Counting pairs by their shells: a lower bound on the ground-state energy of In²³⁺

In In²³⁺, 26 electrons move around a fixed nucleus of charge Z = 49. In atomic units their nonrelativistic Hamiltonian is H = Σ h_i + Σ 1/r_ij, with h = −½∇² − Z/r and the second sum over the 325 pairs. We bound the ground-state energy E in the continuum, by reducing H to a function of how many electrons are in each hydrogenic shell. Working is shown rounded, but the final bounds have been verified in exact and interval arithmetic. Bounds on E are rounded outwards, and the windows between them come from the printed numbers. Some other working uses unrounded values, so its last digits may not match, and a number printed as zero may only be small.

The shells K, L, M, N, O, … of h have n = 1, 2, 3, 4, 5, …, levels −1200.5/n², and room for 2n² electrons. An electron in the continuum has h ≥ 0, so it does no better than one in a high shell. Without any repulsion the lowest occupation is K²L⁸M¹⁶, with the energy −1200.5(2 + 8/4 + 16/9) = −6936. From above, the hydrogenic state 1s² 2s² 2p⁶ 3s² 3p⁶ 3d⁸ ³F adds a repulsion of 1632. Its orbitals do better with the separate charges 48.6 for 1s, 46.7 for 2s, 44.9 for 2p, 42.5 for 3s, 39.7 for 3p and 35.1 for 3d, made orthogonal in order of n, and give E ≤ −5461.

A constant repulsion for each type of pair
Name a pair's type A by its two shells, and let Π_A project on the antisymmetric pair states of that type. Let r_A be the largest eigenvalue of r₁₂ within A, and c_AB the norm of its block between A and B. If a state has parts a and b of those types, then with any positive weights y, 2|a||b| ≤ (y_B/y_A)|a|² + (y_A/y_B)|b|². So on any chosen set of types, the matrix of r₁₂ is at most Σ d_A Π_A, with d_A = r_A + Σ c_AB y_B/y_A summed over the other chosen types. Bazley's inequality says that 1/r₁₂ is at least the inverse of that matrix. So 1/r₁₂ ≥ Σ Π_A/d_A, and pairs of the other types keep no repulsion. Then E is at least the lowest energy of any occupation of the shells. Electrons beyond the shells of those types do best to fill the next shells in order, so we consider only occupations in which they do. Each type that we add raises the d of the others.

We quote r and c for Z = 1, rounded up, so that a pair's repulsion is Z/d. Roughly, r² is the sum of the two shells' mean square radii, and the root mean square radius of an s orbital is n√((5n² + 1)/2), or 1.73 for K, 6.48 for L, 14.4 for M and 25.5 for N. If only one occupation mattered, with p_A pairs of type A, the best y_A would be proportional to √p_A/d_A. For each try we optimize the weights against all occupations, to two digits and between 0.000001 and 1.

To choose which types to try at each step, we take the four lowest occupations, less any that lie above the lowest by more than 3% of the window between our two bounds. We rank the types that keep no repulsion in them by their total number of pairs divided by √(n⁴ + n′⁴), a rough measure of r for the shells n and n′. We try adding each of the top three, and the top two together, as far as there are that many. We stop when nothing is left to try, or when every try gains under 0.6% of the window (1.2% if it adds two types).

Start
Take the types that occur in K²L⁸M¹⁶.
type | r | c to the types above | y
KK | 2.19 | – | 0.38
KL | 6.27 | 0.64 | 0.81
LL | 9.71 | 0.25, 0.88 | 0.55
KM | 13.62 | 0.27, 1.82, 0.41 | 0.56
LM | 16.81 | 0.16, 0.42, 2.49, 0.71 | 0.99
MM | 23.32 | 0.05, 0.16, 1.26, 0.40, 2.76 | 0.7
The lowest occupation is K²L⁸M¹⁶, at −6936 + 49(1/4.82 + 16/9.08 + 28/17.68 + 32/18.59 + 128/20.95 + 120/28.75) = −6174. Next come K²L⁸M¹⁵N at −6165 and K²L⁸M¹⁴N² at −6155. In K²L⁸M¹⁶ the couplings cost most for LM, whose d is 16.81 + (0.16·0.38 + 0.42·0.81 + 2.49·0.55 + 0.71·0.56 + 2.76·0.7)/0.99 = 20.95.

Step 1
In K²L⁸M¹⁵N, the pairs that keep no repulsion are 2 KN, 8 LN and 15 MN.

When both of a type's shells are full, each of its pair states is occupied exactly once, so the mean eigenvalue of r₁₂ can replace the largest. That follows from keeping the block of r₁₂ as a matrix and using the convexity of 1/x. The means are 5.55 for KL and 7.72 for LL.

Some couplings are forbidden by the Pauli principle. In K²L⁸M¹⁶, a pair of type MM can't become LM. A pair's set of types may depend on the other electrons' shells, since those commute with everything that acts on the pair. So we can leave out any type for which they leave no room, and its coupling with it. An outer type then pays nothing for its coupling to a full inner shell, so the weights should fall steeply outwards, until an occupation with an inner hole comes down level with the lowest.
try | r | lowest occupations, within 2 | gain
add KN | 24.07 | K²L⁸M¹⁶ | 0
add LN | 26.99 | K²L⁸M¹⁶ | 0
add MN | 33.43 | K²L⁸M¹⁶ | 0
add LN and MN | 26.99 and 33.43 | K²L⁸M¹⁶ | 0
use the means | – | K²L⁸M¹⁶ | 19
drop the forbidden couplings | – | K²L⁸M¹⁴N², K²L⁷M¹⁷ and K²L⁸M¹⁵N | 201
So we drop the forbidden couplings. The weights become 1 for KK, 0.0036 for KL, 0.0000031 for LL, 0.0013 for KM, 0.0000024 for LM and 0.000001 for MM. The lowest occupation is K²L⁸M¹⁴N², at −6820 + 49(1/2.19 + 16/6.93 + 28/12.04 + 28/13.62 + 112/17.96 + 91/23.32) = −5973. Next come K²L⁷M¹⁷ at −5973 and K²L⁸M¹⁵N at −5972. In K²L⁸M¹⁴N² the couplings cost most for LL, whose d is 9.71 + (2.49·0.0000024 + 1.26·0.000001)/0.0000031 = 12.04.

Step 2
In K²L⁸M¹⁴N², the pairs that keep no repulsion are 4 KN, 16 LN, 28 MN and 1 NN.
try | r | lowest occupations, within 2 | gain
add KN | 24.07 | K²L⁷M¹⁷, K²L⁸M¹⁴N² and K²L⁸M¹⁵N | 0
add LN | 26.99 | K²L⁷M¹⁷, K²L⁸M¹⁵N, K²L⁸M¹⁴N² and 1 more | 0
add MN | 33.43 | K²L⁸M¹⁶, K²L⁸M¹⁵N, K²L⁷M¹⁷ and 1 more | 0
add LN and MN | 26.99 and 33.43 | K²L⁸M¹⁵N, K²L⁷M¹⁷, K²L⁸M¹⁶ and 1 more | 0
use the means | – | K²L⁸M¹⁵N, K²L⁷M¹⁷, K²L⁸M¹⁴N² and 1 more | 16
So we use the means. The weights become 1 for KK, 0.0027 for KL, 0.0000019 for LL, 0.0013 for KM, 0.0000017 for LM and 0.000001 for MM. The lowest occupation is K²L⁸M¹⁵N, at −6878 + 49(1/2.19 + 16/6.43 + 28/10.61 + 30/13.62 + 120/18.43 + 105/23.32) = −5957. Next come K²L⁷M¹⁷ at −5956 and K²L⁸M¹⁴N² at −5956. In K²L⁸M¹⁵N the couplings cost most for LL, whose d is 7.72 + (2.49·0.0000017 + 1.26·0.000001)/0.0000019 = 10.61.

Step 3
In K²L⁸M¹⁵N, the pairs that keep no repulsion are 2 KN, 8 LN and 15 MN.
try | r | lowest occupations, within 2 | gain
add KN | 24.07 | K²L⁷M¹⁷, K²L⁸M¹⁵N, K²L⁸M¹⁴N² and 1 more | 0
add LN | 26.99 | K²L⁸M¹⁵N, K²L⁷M¹⁷, K²L⁸M¹⁴N² and 1 more | −1
add MN | 33.43 | K²L⁷M¹⁷, K²L⁸M¹⁵N, K²L⁸M¹⁶ and 1 more | 0
add LN and MN | 26.99 and 33.43 | K²L⁷M¹⁷, K²L⁸M¹⁵N, K²L⁸M¹⁶ and 1 more | −1
A negative gain comes only from our limits on the weights, since a new type with y → 0 would cost nothing. The gain is small, so we stop.

The proof
These are the types that we have chosen.
type | r | c to the types above | y
KK | 2.19 | – | 1
KL | 6.27 | 0.64 | 0.0027
LL | 9.71 | 0.25, 0.88 | 0.0000019
KM | 13.62 | 0.27, 1.82, 0.41 | 0.0013
LM | 16.81 | 0.16, 0.42, 2.49, 0.71 | 0.0000017
MM | 23.32 | 0.05, 0.16, 1.26, 0.40, 2.76 | 0.000001
There are finitely many occupations to compare, and K²L⁸M¹⁵N is the lowest of them all. So −5957 ≤ E ≤ −5461, a window of 496.

Where the repulsion went
The hydrogenic state's repulsion is 1632. Replacing ⟨1/r₁₂⟩ by 1/⟨r₁₂⟩ in each of its pair states leaves 1328. Using one distance for each type leaves 1082. Paying for the couplings leaves 981. The occupation K²L⁸M¹⁵N then lies another 2 below K²L⁸M¹⁶.

A second case, with the same method and notation
In Sn²²⁺, 28 electrons move around a fixed nucleus of charge Z = 50. In atomic units their nonrelativistic Hamiltonian is H = Σ h_i + Σ 1/r_ij, with h = −½∇² − Z/r and the second sum over the 378 pairs. We bound the ground-state energy E in the continuum, by reducing H to a function of how many electrons are in each hydrogenic shell.

The shells K, L, M, N, O, … of h have n = 1, 2, 3, 4, 5, …, levels −1250/n², and room for 2n² electrons. Without any repulsion the lowest occupation is K²L⁸M¹⁸, with the energy −1250(2 + 8/4 + 18/9) = −7500. From above, the hydrogenic state 1s² 2s² 2p⁶ 3s² 3p⁶ 3d¹⁰ ¹S adds a repulsion of 1899. Its orbitals do better with the separate charges 49.6 for 1s, 47.7 for 2s, 45.9 for 2p, 43.2 for 3s, 40.3 for 3p and 35.2 for 3d, made orthogonal in order of n, and give E ≤ −5796.

We quote r and c for Z = 1, rounded up, so that a pair's repulsion is Z/d. Roughly, r² is the sum of the two shells' mean square radii, and the root mean square radius of an s orbital is n√((5n² + 1)/2), or 1.73 for K, 6.48 for L, 14.4 for M and 25.5 for N.

Start
Take the types within the shells up to L.
type | r | c to the types above | y
KK | 2.19 | – | 0.44
KL | 6.27 | 0.64 | 1
LL | 9.71 | 0.25, 0.88 | 0.9
The lowest occupation is K²L⁸M¹⁸, at −7500 + 50(1/4.16 + 16/7.34 + 28/10.81) = −7250. Next come K²L⁷M¹⁸N at −7061 and K²L⁶M¹⁸N² at −6868. In K²L⁸M¹⁸ the couplings cost most for KL, whose d is 6.27 + (0.64·0.44 + 0.88·0.9)/1 = 7.34.

Step 1
In K²L⁸M¹⁸, the pairs that keep no repulsion are 36 KM, 144 LM and 153 MM.

When both of a type's shells are full, each of its pair states is occupied exactly once, so the mean eigenvalue of r₁₂ can replace the largest. The means are 5.55 for KL, 7.72 for LL, 11.62 for KM, 12.74 for LM and 16.51 for MM.

Some couplings are forbidden by the Pauli principle. In K²L⁸M¹⁸, a pair of type KL can't become LL.
try | r | lowest occupations, within 2 | gain
add KM | 13.62 | K²L⁸M¹⁸ | 86
add LM | 16.81 | K²L⁸M¹⁸ | 342
add MM | 23.32 | K²L⁸M¹⁸ | 293
add LM and MM | 16.81 and 23.32 | K²L⁸M¹⁸ | 564
use the means | – | K²L⁸M¹⁸ | 41
drop the forbidden couplings | – | K²L⁸M¹⁸ | 44
Going by the gain for each type added, we add LM. Of the chosen types, it couples most to LL (c = 2.49) and KL (c = 0.42). The weights become 0.34 for KK, 0.81 for KL, 0.5 for LL and 1 for LM. The lowest occupation is K²L⁸M¹⁸, at −7500 + 50(1/4.55 + 16/7.60 + 28/16.29 + 144/18.45) = −6908. Next come K²L⁸M¹⁷N at −6868 and K²L⁸M¹⁶N² at −6829.

Step 2
In K²L⁸M¹⁸, the pairs that keep no repulsion are 36 KM and 153 MM.
try | r | lowest occupations, within 2 | gain
add KM | 13.62 | K²L⁸M¹⁸ | 74
add MM | 23.32 | K²L⁸M¹⁸ | 222
add KM and MM | 13.62 and 23.32 | K²L⁸M¹⁸ | 292
use the means | – | K²L⁸M¹⁷N | 64
drop the forbidden couplings | – | K²L⁸M¹⁸ and K²L⁸M¹⁷N | 130
Going by the gain for each type added, we add MM. Of the chosen types, it couples most to LM (c = 2.76) and LL (c = 1.26). The weights become 0.37 for KK, 0.9 for KL, 0.49 for LL, 1 for LM and 0.76 for MM. The lowest occupation is K²L⁸M¹⁸, at −7500 + 50(1/4.61 + 16/7.61 + 28/18.55 + 144/20.56 + 153/27.98) = −6685. Next come K²L⁸M¹⁷N at −6674 and K²L⁸M¹⁶N² at −6661.

Step 3
In K²L⁸M¹⁸, the pairs that keep no repulsion are 36 KM.
try | r | lowest occupations, within 2 | gain
add KM | 13.62 | K²L⁸M¹⁸ | 70
add LN | 26.99 | K²L⁸M¹⁸ | 0
add MN | 33.43 | K²L⁸M¹⁸ | 0
add KM and MN | 13.62 and 33.43 | K²L⁸M¹⁸ | 70
use the means | – | K²L⁸M¹⁷N | 33
drop the forbidden couplings | – | K²L⁷M¹⁷N², K²L⁸M¹⁷N and K²L⁸M¹⁶N² | 196
So we drop the forbidden couplings. The weights become 1 for KK, 0.0039 for KL, 0.0000049 for LL, 0.0000031 for LM and 0.000001 for MM. The lowest occupation is K²L⁷M¹⁷N², at −7205 + 50(1/2.19 + 14/6.27 + 21/11.29 + 119/21.64 + 136/31.88) = −6489. Next come K²L⁸M¹⁷N at −6489 and K²L⁸M¹⁶N² at −6488. In K²L⁷M¹⁷N² the couplings cost most for LM, whose d is 16.81 + (2.49·0.0000049 + 2.76·0.000001)/0.0000031 = 21.64.

Step 4
In K²L⁷M¹⁷N², the pairs that keep no repulsion are 34 KM, 4 KN, 14 LN, 34 MN and 1 NN.
try | r | lowest occupations, within 2 | gain
add KM | 13.62 | K²L⁷M¹⁷N², K²L⁸M¹⁵N³, K²L⁸M¹⁶N² and 1 more | 96
add LN | 26.99 | K²L⁸M¹⁷N and K²L⁷M¹⁷N² | 0
add MN | 33.43 | K²L⁸M¹⁷N and K²L⁷M¹⁷N² | 4
add KM and MN | 13.62 and 33.43 | K²L⁷M¹⁷N² and K²L⁸M¹⁷N | 105
use the means | – | K²L⁷M¹⁷N² and K²L⁸M¹⁶N² | 23
Going by the gain for each type added, we add KM. Of the chosen types, it couples most to KL (c = 1.82) and LM (c = 0.71). The weights become 1 for KK, 0.0037 for KL, 0.0000032 for LL, 0.0013 for KM, 0.0000024 for LM and 0.000001 for MM. The lowest occupation is K²L⁷M¹⁷N², at −7205 + 50(1/2.19 + 14/6.91 + 21/11.58 + 34/18.80 + 119/21.28 + 136/29.94) = −6393. Next come K²L⁸M¹⁵N³ at −6393 and K²L⁸M¹⁶N² at −6392.

Step 5
In K²L⁷M¹⁷N², the pairs that keep no repulsion are 4 KN, 14 LN, 34 MN and 1 NN.
try | r | lowest occupations, within 2 | gain
add KN | 24.07 | K²L⁸M¹⁶N², K²L⁸M¹⁵N³ and K²L⁷M¹⁷N² | 1
add LN | 26.99 | K²L⁷M¹⁷N² and K²L⁸M¹⁶N² | 3
add MN | 33.43 | K²L⁷M¹⁷N² and K²L⁸M¹⁷N | 9
add LN and MN | 26.99 and 33.43 | K²L⁷M¹⁷N² and K²L⁸M¹⁷N | 9
use the means | – | K²L⁷M¹⁷N², K²L⁸M¹⁵N³ and K²L⁸M¹⁶N² | 17
So we use the means. The weights become 1 for KK, 0.0027 for KL, 0.000002 for LL, 0.0013 for KM, 0.0000018 for LM and 0.000001 for MM. The lowest occupation is K²L⁷M¹⁷N², at −7205 + 50(1/2.19 + 14/7.15 + 21/11.95 + 34/17.40 + 119/21.11 + 136/28.29) = −6376. Next come K²L⁸M¹⁵N³ at −6376 and K²L⁸M¹⁶N² at −6375. In K²L⁷M¹⁷N² the couplings cost most for LM, whose d is 16.81 + (2.49·0.000002 + 2.76·0.000001)/0.0000018 = 21.11.

Step 6
In K²L⁷M¹⁷N², the pairs that keep no repulsion are 4 KN, 14 LN, 34 MN and 1 NN.
try | r | lowest occupations, within 2 | gain
add KN | 24.07 | K²L⁸M¹⁶N², K²L⁷M¹⁷N² and K²L⁸M¹⁵N³ | 1
add LN | 26.99 | K²L⁸M¹⁶N² and K²L⁷M¹⁷N² | 2
add MN | 33.43 | K²L⁷M¹⁷N², K²L⁸M¹⁷N and K²L⁸M¹⁶N² | 10
add LN and MN | 26.99 and 33.43 | K²L⁷M¹⁷N² and K²L⁸M¹⁷N | 11
Going by the gain for each type added, we add MN. Of the chosen types, it couples most to MM (c = 5.37) and LM (c = 1.65). The weights become 1 for KK, 0.0074 for KL, 0.000014 for LL, 0.0035 for KM, 0.000012 for LM, 0.0000071 for MM and 0.0000011 for MN. The lowest occupation is K²L⁷M¹⁷N², at −7205 + 50(1/2.20 + 14/7.13 + 21/11.91 + 34/17.47 + 119/21.50 + 136/28.82 + 34/86.09) = −6366. Next come K²L⁸M¹⁷N at −6366 and K²L⁸M¹⁶N² at −6365.

Step 7
In K²L⁷M¹⁷N², the pairs that keep no repulsion are 4 KN, 14 LN and 1 NN.
try | r | lowest occupations, within 2 | gain
add KN | 24.07 | K²L⁷M¹⁷N², K²L⁸M¹⁷N and K²L⁸M¹⁶N² | 0
add LN | 26.99 | K²L⁷M¹⁷N² and K²L⁸M¹⁷N | 1
add NN | 42.95 | K²L⁷M¹⁷N², K²L⁸M¹⁷N and K²L⁸M¹⁶N² | 0
add KN and LN | 24.07 and 26.99 | K²L⁸M¹⁷N, K²L⁷M¹⁷N² and K²L⁸M¹⁶N² | 1
The gain is small, so we stop.

The proof
These are the types that we have chosen.
type | r | c to the types above | y
KK | 2.19 | – | 1
KL | 6.27 | 0.64 | 0.0074
LL | 9.71 | 0.25, 0.88 | 0.000014
KM | 13.62 | 0.27, 1.82, 0.41 | 0.0035
LM | 16.81 | 0.16, 0.42, 2.49, 0.71 | 0.000012
MM | 23.32 | 0.05, 0.16, 1.26, 0.40, 2.76 | 0.0000071
MN | 33.43 | 0.05, 0.12, 0.78, 0.21, 1.65, 5.37 | 0.0000011
There are finitely many occupations to compare, and K²L⁷M¹⁷N² is the lowest of them all. So −6366 ≤ E ≤ −5796, a window of 570.

Where the repulsion went
The hydrogenic state's repulsion is 1899. Replacing ⟨1/r₁₂⟩ by 1/⟨r₁₂⟩ in each of its pair states leaves 1547. Using one distance for each type leaves 1532. Paying for the couplings leaves 1503. The occupation K²L⁷M¹⁷N² then lies another 369 below K²L⁸M¹⁸.

A third case, with the same method and notation
In In¹⁸⁺, 31 electrons move around a fixed nucleus of charge Z = 49. In atomic units their nonrelativistic Hamiltonian is H = Σ h_i + Σ 1/r_ij, with h = −½∇² − Z/r and the second sum over the 465 pairs. We bound the ground-state energy E in the continuum, by reducing H to a function of how many electrons are in each hydrogenic shell.

The shells K, L, M, N, O, … of h have n = 1, 2, 3, 4, 5, …, levels −1200.5/n², and room for 2n² electrons. Without any repulsion the lowest occupation is K²L⁸M¹⁸N³, with the energy −1200.5(2 + 8/4 + 18/9 + 3/16) = −7428. From above, the hydrogenic state 1s² 2s² 2p⁶ 3s² 3p⁶ 3d¹⁰ 4s² 4p ²P° adds a repulsion of 2067. Its orbitals do better with the separate charges 48.5 for 1s, 46.6 for 2s, 44.8 for 2p, 42.8 for 3s, 39.3 for 3p, 34 for 3d, 37.4 for 4s and 33.8 for 4p, made orthogonal in order of n, and give E ≤ −5591.

We quote r and c for Z = 1, rounded up, so that a pair's repulsion is Z/d. Roughly, r² is the sum of the two shells' mean square radii, and the root mean square radius of an s orbital is n√((5n² + 1)/2), or 1.73 for K, 6.48 for L, 14.4 for M, 25.5 for N and 39.7 for O.

Start
Take the types that occur in K²L⁸M¹⁸N³.
type | r | c to the types above | y
KK | 2.19 | – | 0.37
KL | 6.27 | 0.64 | 0.78
LL | 9.71 | 0.25, 0.88 | 0.5
KM | 13.62 | 0.27, 1.82, 0.41 | 0.58
LM | 16.81 | 0.16, 0.42, 2.49, 0.71 | 1
MM | 23.32 | 0.05, 0.16, 1.26, 0.40, 2.76 | 0.74
KN | 24.07 | 0.17, 0.77, 0.20, 3.78, 0.36, 0.16 | 0.036
LN | 26.99 | 0.10, 0.24, 1.05, 0.44, 3.80, 1.84, 0.73 | 0.08
MN | 33.43 | 0.05, 0.12, 0.78, 0.21, 1.65, 5.37, 0.30, 2.25 | 0.2
NN | 42.95 | 0.02, 0.05, 0.26, 0.11, 0.64, 3.13, 0.25, 1.17, 5.63 | 0.000001
The lowest occupation is K²L⁸M¹⁸N³, at −7428 + 49(1/4.90 + 16/9.27 + 28/19.08 + 36/18.70 + 144/21.54 + 153/30.07 + 6/122.76 + 24/110.02 + 54/65.62 + 3/4425042.95) = −6537. Next come K²L⁸M¹⁸N²O at −6528 and K²L⁸M¹⁸NO² at −6519. In K²L⁸M¹⁸N³ the couplings cost most for LM, whose d is 16.81 + (0.16·0.37 + 0.42·0.78 + 2.49·0.5 + 0.71·0.58 + 2.76·0.74 + 0.36·0.036 + 3.80·0.08 + 1.65·0.2 + 0.64·0.000001)/1 = 21.54.

Step 1
In K²L⁸M¹⁸N²O, the pairs that keep no repulsion are 2 KO, 8 LO, 18 MO and 2 NO.

When both of a type's shells are full, each of its pair states is occupied exactly once, so the mean eigenvalue of r₁₂ can replace the largest. The means are 5.55 for KL, 7.72 for LL, 11.62 for KM, 12.74 for LM and 16.51 for MM.

Some couplings are forbidden by the Pauli principle. In K²L⁸M¹⁸N³, a pair of type NN can't become MN.
try | r | lowest occupations, within 2 | gain
add KO | 37.54 | K²L⁸M¹⁸N³ | 0
add LO | 40.34 | K²L⁸M¹⁸N³ | 0
add MO | 46.49 | K²L⁸M¹⁸N³ | 0
add LO and MO | 40.34 and 46.49 | K²L⁸M¹⁸N³ | 0
use the means | – | K²L⁸M¹⁷N⁴ | 42
drop the forbidden couplings | – | K²L⁸M¹⁷N⁴, K²L⁷M¹⁷N⁵, K²L⁸M¹⁷N³O and 2 more | 260
So we drop the forbidden couplings. The weights become 1 for KK, 0.022 for KL, 0.00011 for LL, 0.008 for KM, 0.00008 for LM, 0.000036 for MM, 0.00095 for KN, 0.000012 for LN, 0.000012 for MN and 0.000001 for NN. The lowest occupation is K²L⁸M¹⁷N⁴, at −7370 + 49(1/2.19 + 16/6.97 + 28/11.72 + 34/14.07 + 136/18.88 + 136/25.20 + 8/55.91 + 32/54.67 + 68/50.01 + 6/110.51) = −6277. Next come K²L⁷M¹⁷N⁵ at −6277 and K²L⁸M¹⁷N³O at −6277. In K²L⁸M¹⁷N⁴ the couplings cost most for LM, whose d is 16.81 + (2.76·0.000036 + 3.80·0.000012 + 1.65·0.000012 + 0.64·0.000001)/0.00008 = 18.88.

Step 2
In K²L⁸M¹⁷N³O, the pairs that keep no repulsion are 2 KO, 8 LO, 17 MO and 3 NO.
try | r | lowest occupations, within 2 | gain
add KO | 37.54 | K²L⁸M¹⁷N³O, K²L⁷M¹⁷N⁵, K²L⁸M¹⁷N⁴ and 2 more | 0
add LO | 40.34 | K²L⁸M¹⁷N³O, K²L⁷M¹⁷N⁵, K²L⁸M¹⁷N⁴ and 2 more | 0
add MO | 46.49 | K²L⁷M¹⁷N⁵, K²L⁸M¹⁷N³O, K²L⁸M¹⁷N⁴ and 2 more | 0
add LO and MO | 40.34 and 46.49 | K²L⁸M¹⁷N⁴, K²L⁷M¹⁷N⁵, K²L⁸M¹⁷N³O and 2 more | 0
use the means | – | K²L⁸M¹⁷N²O², K²L⁷M¹⁷N⁵, K²L⁸M¹⁷N³O and 3 more | 17
So we use the means. The weights become 1 for KK, 0.015 for KL, 0.000055 for LL, 0.007 for KM, 0.000048 for LM, 0.000028 for MM, 0.00093 for KN, 0.0000077 for LN, 0.00001 for MN and 0.000001 for NN. The lowest occupation is K²L⁸M¹⁷N²O², at −7316 + 49(1/2.19 + 16/6.45 + 28/10.19 + 34/14.12 + 136/19.39 + 136/25.35 + 4/52.53 + 16/53.75 + 34/49.03 + 1/99.25) = −6260. Next come K²L⁷M¹⁷N⁵ at −6260 and K²L⁸M¹⁷N³O at −6260. In K²L⁸M¹⁷N²O² the couplings cost most for LM, whose d is 16.81 + (2.76·0.000028 + 3.80·0.0000077 + 1.65·0.00001 + 0.64·0.000001)/0.000048 = 19.39.

Step 3
In K²L⁸M¹⁷N²O², the pairs that keep no repulsion are 4 KO, 16 LO, 34 MO, 4 NO and 1 OO.
try | r | lowest occupations, within 2 | gain
add KO | 37.54 | K²L⁷M¹⁷N⁵, K²L⁸M¹⁷N³O, K²L⁸M¹⁷N²O² and 3 more | 0
add LO | 40.34 | K²L⁷M¹⁷N⁵, K²L⁸M¹⁷N³O, K²L⁸M¹⁷N⁴ and 2 more | 0
add MO | 46.49 | K²L⁸M¹⁷N³O, K²L⁷M¹⁷N⁵, K²L⁸M¹⁷N⁴ and 2 more | 0
add LO and MO | 40.34 and 46.49 | K²L⁷M¹⁷N⁵, K²L⁸M¹⁷N³O, K²L⁸M¹⁷N⁴ and 2 more | 0
The gain is small, so we stop.

The proof
These are the types that we have chosen.
type | r | c to the types above | y
KK | 2.19 | – | 1
KL | 6.27 | 0.64 | 0.015
LL | 9.71 | 0.25, 0.88 | 0.000055
KM | 13.62 | 0.27, 1.82, 0.41 | 0.007
LM | 16.81 | 0.16, 0.42, 2.49, 0.71 | 0.000048
MM | 23.32 | 0.05, 0.16, 1.26, 0.40, 2.76 | 0.000028
KN | 24.07 | 0.17, 0.77, 0.20, 3.78, 0.36, 0.16 | 0.00093
LN | 26.99 | 0.10, 0.24, 1.05, 0.44, 3.80, 1.84, 0.73 | 0.0000077
MN | 33.43 | 0.05, 0.12, 0.78, 0.21, 1.65, 5.37, 0.30, 2.25 | 0.00001
NN | 42.95 | 0.02, 0.05, 0.26, 0.11, 0.64, 3.13, 0.25, 1.17, 5.63 | 0.000001
There are finitely many occupations to compare, and K²L⁸M¹⁷N²O² is the lowest of them all. So −6260 ≤ E ≤ −5591, a window of 669.

Where the repulsion went
The hydrogenic state's repulsion is 2067. Replacing ⟨1/r₁₂⟩ by 1/⟨r₁₂⟩ in each of its pair states leaves 1682. Using one distance for each type leaves 1639. Paying for the couplings leaves 1538. The occupation K²L⁸M¹⁷N²O² then lies another 370 below K²L⁸M¹⁸N³.

A fourth case, with the same method and notation
In In¹⁵⁺, 34 electrons move around a fixed nucleus of charge Z = 49. In atomic units their nonrelativistic Hamiltonian is H = Σ h_i + Σ 1/r_ij, with h = −½∇² − Z/r and the second sum over the 561 pairs. We bound the ground-state energy E in the continuum, by reducing H to a function of how many electrons are in each hydrogenic shell.

The shells K, L, M, N, O, … of h have n = 1, 2, 3, 4, 5, …, levels −1200.5/n², and room for 2n² electrons. Without any repulsion the lowest occupation is K²L⁸M¹⁸N⁶, with the energy −1200.5(2 + 8/4 + 18/9 + 6/16) = −7653. From above, the hydrogenic state 1s² 2s² 2p⁶ 3s² 3p⁶ 3d¹⁰ 4s² 4p⁴ ³P adds a repulsion of 2295. Its orbitals do better with the separate charges 48.5 for 1s, 46.6 for 2s, 44.8 for 2p, 42.7 for 3s, 39.6 for 3p, 33.9 for 3d, 37.1 for 4s and 33.5 for 4p, made orthogonal in order of n, and give E ≤ −5633.

Start
Take the types that occur in K²L⁸M¹⁸N⁶.
type | r | c to the types above | y
KK | 2.19 | – | 0.37
KL | 6.27 | 0.64 | 0.79
LL | 9.71 | 0.25, 0.88 | 0.5
KM | 13.62 | 0.27, 1.82, 0.41 | 0.57
LM | 16.81 | 0.16, 0.42, 2.49, 0.71 | 0.99
MM | 23.32 | 0.05, 0.16, 1.26, 0.40, 2.76 | 0.71
KN | 24.07 | 0.17, 0.77, 0.20, 3.78, 0.36, 0.16 | 0.11
LN | 26.99 | 0.10, 0.24, 1.05, 0.44, 3.80, 1.84, 0.73 | 0.21
MN | 33.43 | 0.05, 0.12, 0.78, 0.21, 1.65, 5.37, 0.30, 2.25 | 0.37
NN | 42.95 | 0.02, 0.05, 0.26, 0.11, 0.64, 3.13, 0.25, 1.17, 5.63 | 0.039
The lowest occupation is K²L⁸M¹⁸N⁶, at −7653 + 49(1/4.99 + 16/9.34 + 28/19.55 + 36/19.44 + 144/22.34 + 153/32.12 + 12/57.43 + 48/60.46 + 108/51.79 + 15/182.74) = −6694. Next come K²L⁸M¹⁸N⁵O at −6693 and K²L⁸M¹⁸N⁴O² at −6693. In K²L⁸M¹⁸N⁶ the couplings cost most for LM, whose d is 16.81 + (0.16·0.37 + 0.42·0.79 + 2.49·0.5 + 0.71·0.57 + 2.76·0.71 + 0.36·0.11 + 3.80·0.21 + 1.65·0.37 + 0.64·0.039)/0.99 = 22.34.

Step 1
In K²L⁸M¹⁸N⁵O, the pairs that keep no repulsion are 2 KO, 8 LO, 18 MO and 5 NO.

When both of a type's shells are full, each of its pair states is occupied exactly once, so the mean eigenvalue of r₁₂ can replace the largest. The means are 5.55 for KL, 7.72 for LL, 11.62 for KM, 12.74 for LM and 16.51 for MM.

Some couplings are forbidden by the Pauli principle. In K²L⁸M¹⁸N⁶, a pair of type NN can't become MN.
try | r | lowest occupations, within 2 | gain
add LO | 40.34 | K²L⁸M¹⁸N⁶, K²L⁸M¹⁸N⁵O and K²L⁸M¹⁸N⁴O² | 0
add MO | 46.49 | K²L⁸M¹⁸N⁶, K²L⁸M¹⁸N⁵O and K²L⁸M¹⁸N⁴O² | 0
add NO | 56.08 | K²L⁸M¹⁸N⁶, K²L⁸M¹⁸N⁵O and K²L⁸M¹⁸N⁴O² | 0
add LO and MO | 40.34 and 46.49 | K²L⁸M¹⁸N⁶, K²L⁸M¹⁸N⁵O and K²L⁸M¹⁸N⁴O² | 0
use the means | – | K²L⁸M¹⁷N⁶O, K²L⁸M¹⁷N⁷, K²L⁸M¹⁷N⁵O² and 1 more | 48
drop the forbidden couplings | – | K²L⁸M¹⁷N²O⁵, K²L⁸M¹⁷NO⁶, K²L⁷M¹⁷N⁸ and 3 more | 268
So we drop the forbidden couplings. The weights become 1 for KK, 0.014 for KL, 0.000043 for LL, 0.0051 for KM, 0.000032 for LM, 0.000015 for MM, 0.00072 for KN, 0.0000051 for LN, 0.0000056 for MN and 0.000001 for NN. The lowest occupation is K²L⁸M¹⁷N²O⁵, at −7460 + 49(1/2.19 + 16/6.97 + 28/11.80 + 34/14.16 + 136/19.02 + 136/25.53 + 4/50.85 + 16/53.53 + 34/48.82 + 1/74.48) = −6426. Next come K²L⁸M¹⁷NO⁶ at −6426 and K²L⁷M¹⁷N⁸ at −6426. In K²L⁸M¹⁷N²O⁵ the couplings cost most for LM, whose d is 16.81 + (2.76·0.000015 + 3.80·0.0000051 + 1.65·0.0000056 + 0.64·0.000001)/0.000032 = 19.02.

Step 2
In K²L⁸M¹⁷N²O⁵, the pairs that keep no repulsion are 10 KO, 40 LO, 85 MO, 10 NO and 10 OO.
try | r | lowest occupations, within 2 | gain
add KO | 37.54 | K²L⁸M¹⁷N²O⁵, K²L⁷M¹⁷N⁸, K²L⁸M¹⁷N³O⁴ and 4 more | 3
add LO | 40.34 | K²L⁷M¹⁷N⁸, K²L⁸M¹⁷N⁴O³, K²L⁸M¹⁷N⁵O² and 3 more | 6
add MO | 46.49 | K²L⁸M¹⁷N⁶O, K²L⁸M¹⁷N⁵O², K²L⁷M¹⁷N⁸ and 3 more | 8
add LO and MO | 40.34 and 46.49 | K²L⁷M¹⁷N⁸, K²L⁸M¹⁷N⁶O, K²L⁸M¹⁷N⁵O² and 3 more | 9
use the means | – | K²L⁷M¹⁷N⁸, K²L⁸M¹⁷NO⁶, K²L⁸M¹⁷N²O⁵ and 3 more | 18
So we use the means. The weights become 1 for KK, 0.009 for KL, 0.000023 for LL, 0.0038 for KM, 0.00002 for LM, 0.000012 for MM, 0.00063 for KN, 0.0000034 for LN, 0.0000046 for MN and 0.000001 for NN. The lowest occupation is K²L⁷M¹⁷N⁸, at −7370 + 49(1/2.20 + 14/7.10 + 21/12.20 + 34/18.56 + 119/22.39 + 136/30.76 + 16/57.89 + 56/59.83 + 136/57.50 + 28/85.63) = −6408. Next come K²L⁸M¹⁷NO⁶ at −6408 and K²L⁸M¹⁷N²O⁵ at −6408. In K²L⁷M¹⁷N⁸ the couplings cost most for LM, whose d is 16.81 + (2.49·0.000023 + 2.76·0.000012 + 3.80·0.0000034 + 1.65·0.0000046 + 0.64·0.000001)/0.00002 = 22.39.

Step 3
In K²L⁸M¹⁷NO⁶, the pairs that keep no repulsion are 12 KO, 48 LO, 102 MO, 6 NO and 15 OO.
try | r | lowest occupations, within 2 | gain
add KO | 37.54 | K²L⁷M¹⁷N⁸, K²L⁸M¹⁷N²O⁵, K²L⁸M¹⁷NO⁶ and 4 more | 2
add LO | 40.34 | K²L⁸M¹⁷N⁴O³, K²L⁷M¹⁷N⁸, K²L⁸M¹⁷N⁵O² and 4 more | 5
add MO | 46.49 | K²L⁷M¹⁷N⁸, K²L⁸M¹⁷N⁴O³, K²L⁸M¹⁷N⁵O² and 3 more | 6
add LO and MO | 40.34 and 46.49 | K²L⁸M¹⁷N⁴O³, K²L⁷M¹⁷N⁸, K²L⁸M¹⁷N⁵O² and 3 more | 7
Going by the gain for each type added, we add MO. Of the chosen types, it couples most to MN (c = 6.73) and NN (c = 4.39). The weights become 1 for KK, 0.013 for KL, 0.000038 for LL, 0.0058 for KM, 0.000033 for LM, 0.00002 for MM, 0.0015 for KN, 0.0000085 for LN, 0.00001 for MN, 0.000002 for NN and 0.000001 for MO. The lowest occupation is K²L⁷M¹⁷N⁸, at −7370 + 49(1/2.20 + 14/7.17 + 21/12.34 + 34/18.68 + 119/22.89 + 136/31.76 + 16/45.37 + 56/49.57 + 136/53.33 + 28/88.83) = −6402. Next come K²L⁸M¹⁷N⁴O³ at −6402 and K²L⁸M¹⁷N⁵O² at −6402.

Step 4
In K²L⁸M¹⁷N⁴O³, the pairs that keep no repulsion are 6 KO, 24 LO, 12 NO and 3 OO.
try | r | lowest occupations, within 2 | gain
add KO | 37.54 | K²L⁸M¹⁷N⁴O³, K²L⁷M¹⁷N⁸, K²L⁸M¹⁷N⁵O² and 3 more | 0
add LO | 40.34 | K²L⁸M¹⁷N⁴O³, K²L⁷M¹⁷N⁸, K²L⁸M¹⁷N⁵O² and 3 more | 0
add NO | 56.08 | K²L⁸M¹⁷N⁴O³, K²L⁷M¹⁷N⁸, K²L⁸M¹⁷N⁵O² and 5 more | 0
add LO and NO | 40.34 and 56.08 | K²L⁷M¹⁷N⁸, K²L⁸M¹⁷N⁵O², K²L⁸M¹⁷N⁴O³ and 4 more | 0
The gain is small, so we stop.

The proof
These are the types that we have chosen.
type | r | c to the types above | y
KK | 2.19 | – | 1
KL | 6.27 | 0.64 | 0.013
LL | 9.71 | 0.25, 0.88 | 0.000038
KM | 13.62 | 0.27, 1.82, 0.41 | 0.0058
LM | 16.81 | 0.16, 0.42, 2.49, 0.71 | 0.000033
MM | 23.32 | 0.05, 0.16, 1.26, 0.40, 2.76 | 0.00002
KN | 24.07 | 0.17, 0.77, 0.20, 3.78, 0.36, 0.16 | 0.0015
LN | 26.99 | 0.10, 0.24, 1.05, 0.44, 3.80, 1.84, 0.73 | 0.0000085
MN | 33.43 | 0.05, 0.12, 0.78, 0.21, 1.65, 5.37, 0.30, 2.25 | 0.00001
NN | 42.95 | 0.02, 0.05, 0.26, 0.11, 0.64, 3.13, 0.25, 1.17, 5.63 | 0.000002
MO | 46.49 | 0.03, 0.09, 0.47, 0.14, 0.90, 2.18, 0.19, 1.77, 6.73, 4.39 | 0.000001
There are finitely many occupations to compare, and K²L⁷M¹⁷N⁸ is the lowest of them all. So −6402 ≤ E ≤ −5633, a window of 769.

Where the repulsion went
The hydrogenic state's repulsion is 2295. Replacing ⟨1/r₁₂⟩ by 1/⟨r₁₂⟩ in each of its pair states leaves 1865. Using one distance for each type leaves 1788. Paying for the couplings leaves 1628. The occupation K²L⁷M¹⁷N⁸ then lies another 376 below K²L⁸M¹⁸N⁶.